41 particles with the logarithmic repulsion −ln r in a periodic 2D cell

41 identical classical particles lie in a periodic cell of area 41, which is a square. They and their images interact by v(r) = −ln r, in a uniform neutralizing background. Enclose e₀, the least value of the energy per particle e.

Bounds, including those on the frustration, are rounded outwards (lower ones down, upper ones up). Gaps come from the printed bounds.

The edges are 6.403, 6.403, and the wave exp(2πik·x) with indices (n₁ n₂) has k² = q/41, where q = n₁² + n₂². Take Ewald's split v = s + w with s = ½E₁(πr²), and let a hat denote the Fourier transform. Then e = b + ½ Σ s(r) + ½ Σ m ŵ(k). The first sum is over a particle's partners and images, averaged over particles, and the second over k ≠ 0, with m = |Σ exp(2πik·x)|²/1681. The constant is b = [−ŝ(0) − w(0)]/2 = −0.680486. Both sums are nonnegative, so e₀ ≥ −0.6805.

A Bravais lattice fits if its reciprocal basis has integer indices with determinant ±41. The best found are:
basis | q | first three r (partners) | ½ Σ s | ½ Σ m ŵ | e, at most
(5 4) (4 −5) | 41, 41 | 1 (4), 1.414 (4), 2 (4) | 0.01117 | 0.01405 | −0.65526
(1 6) (7 1) | 37, 50 | 0.95 (2), 1.104 (2), 1.22 (2) | 0.01123 | 0.01419 | −0.65506
(3 −5) (7 2) | 34, 53 | 0.911 (2), 1.137 (2), 1.259 (2) | 0.013208 | 0.017008 | −0.65027
(5 −2) (3 7) | 29, 58 | 0.841 (2), 1.189 (2), 1.44 (2) | 0.0193 | 0.0259 | −0.6352
The best of 304 numerical descents is lower by 0.00302. A particle's nearest partners average 5.61 at 0.96–1.17, 0.1 at 1.20, 0.1 at 1.24, 0.1 at 1.29 and 0.1 at 1.37, and its verified energy gives e₀ ≤ −0.65828.

Following Delsarte and Yudin, move a function g(x) = Σ g_k cos(2πk·x)/41 from the first sum to the second. Both stay nonnegative if g lies below s summed over images and g_k ≥ −ŵ(k), and the bound rises by [g₀ − g(0)]/2. Linear programs find g, and Taylor bounds on boxes prove the inequality. Gaps are relative to the 0.0222 between b and the upper bound. Unused waves have g_k = 0, so their ½ Σ m ŵ is dropped, which is listed for the best trial on the same scale. The relaxed (dual) optimum can give an unused wave an impossible m ≤ −0.002, and the first with k² < 5.5 is named.
q up to | waves | lower bound | gap | dropped | violated | seconds
13 | 44 | −0.6783 | 90% | 55% | m(4 0) = −0.22 | 0.1
26 | 88 | −0.6733 | 68% | 54% | m(5 2) = −0.34 | 0.2
45 | 144 | −0.6704 | 55% | 18% | m(7 3) = −0.15 | 0.4
90 | 292 | −0.66052 | 10% | under 0.1% | m(9 4) = −0.23 | 0.3
137 | 436 | −0.66026 | 8.9% | under 0.1% | m(9 8) = −0.032 | 0.9
205 | 656 | −0.66025 | 8.9% | under 0.1% | m(12 8) = −0.012 | 0.6
So −0.66025 ≤ e₀ ≤ −0.65828.

Some waves of the best certificate, with m averaged over those related by symmetry (uncertified; 0 means zero within the solvers' tolerance):
indices | number | q | k | ŵ | ŵ + g_k | m, relaxed | m, trial
(1 0) | 4 | 1 | 0.156 | 6.04 | 6.04 | 0 | 1×10⁻⁷
(1 1) | 4 | 2 | 0.221 | 2.80 | 2.79 | 0 | 4×10⁻⁶
(2 0) | 4 | 4 | 0.312 | 1.20 | 1.19 | 0 | 1×10⁻⁶
(4 2) | 8 | 20 | 0.698 | 0.0705 | 0.0525 | 0 | 0.00068
(5 1) | 8 | 26 | 0.796 | 0.0342 | 0.0190 | 0 | 0.0002
(5 2) | 8 | 29 | 0.841 | 0.0244 | 0.0106 | 0 | 0.0019
(4 4) | 4 | 32 | 0.883 | 0.0176 | 0.00593 | 0 | 0.0022
(5 3) | 8 | 34 | 0.911 | 0.0142 | 0.00349 | 0 | 0.0065
(6 0) | 4 | 36 | 0.937 | 0.0115 | 0.0017 | 0 | 0.0043
(6 1) | 8 | 37 | 0.950 | 0.0104 | 0.0015 | 0 | 0.013
(6 2) | 8 | 40 | 0.988 | 0.00761 | 0.00029 | 0 | 0.012
(5 4) | 8 | 41 | 1.000 | 0.00688 | 0 | 0.041 | 0.063
(6 3) | 8 | 45 | 1.048 | 0.00461 | 0 | 0.29 | 0.25
(7 0) | 4 | 49 | 1.093 | 0.00312 | 0 | 0.39 | 0.26
(5 5) | 4 | 50 | 1.104 | 0.00283 | 0 | 0.022 | 0.021
(7 1) | 8 | 50 | 1.104 | 0.00283 | 0 | 0.059 | 0.070
(6 4) | 8 | 52 | 1.126 | 0.00233 | 0 | 0.16 | 0.13
(7 2) | 8 | 53 | 1.137 | 0.00212 | 0 | 0.00061 | 0.0036
(7 3) | 8 | 58 | 1.189 | 0.00132 | 0.00046 | 0 | 0.013
(6 5) | 8 | 61 | 1.220 | 0.000999 | 0.00086 | 0 | 0.0029
(8 0) | 4 | 64 | 1.249 | 0.000756 | 0.00085 | 0 | 0.0001
Over all waves, and from unrounded values, the trial's ½ Σ (ŵ + g_k) m is 57% of the gap, with 7% from (4 2), and its pairs' s − g is the rest.

The infinite triangular crystal has e = −0.660559. This cell provably frustrates it, by between 0.00030 and 0.0023 per particle.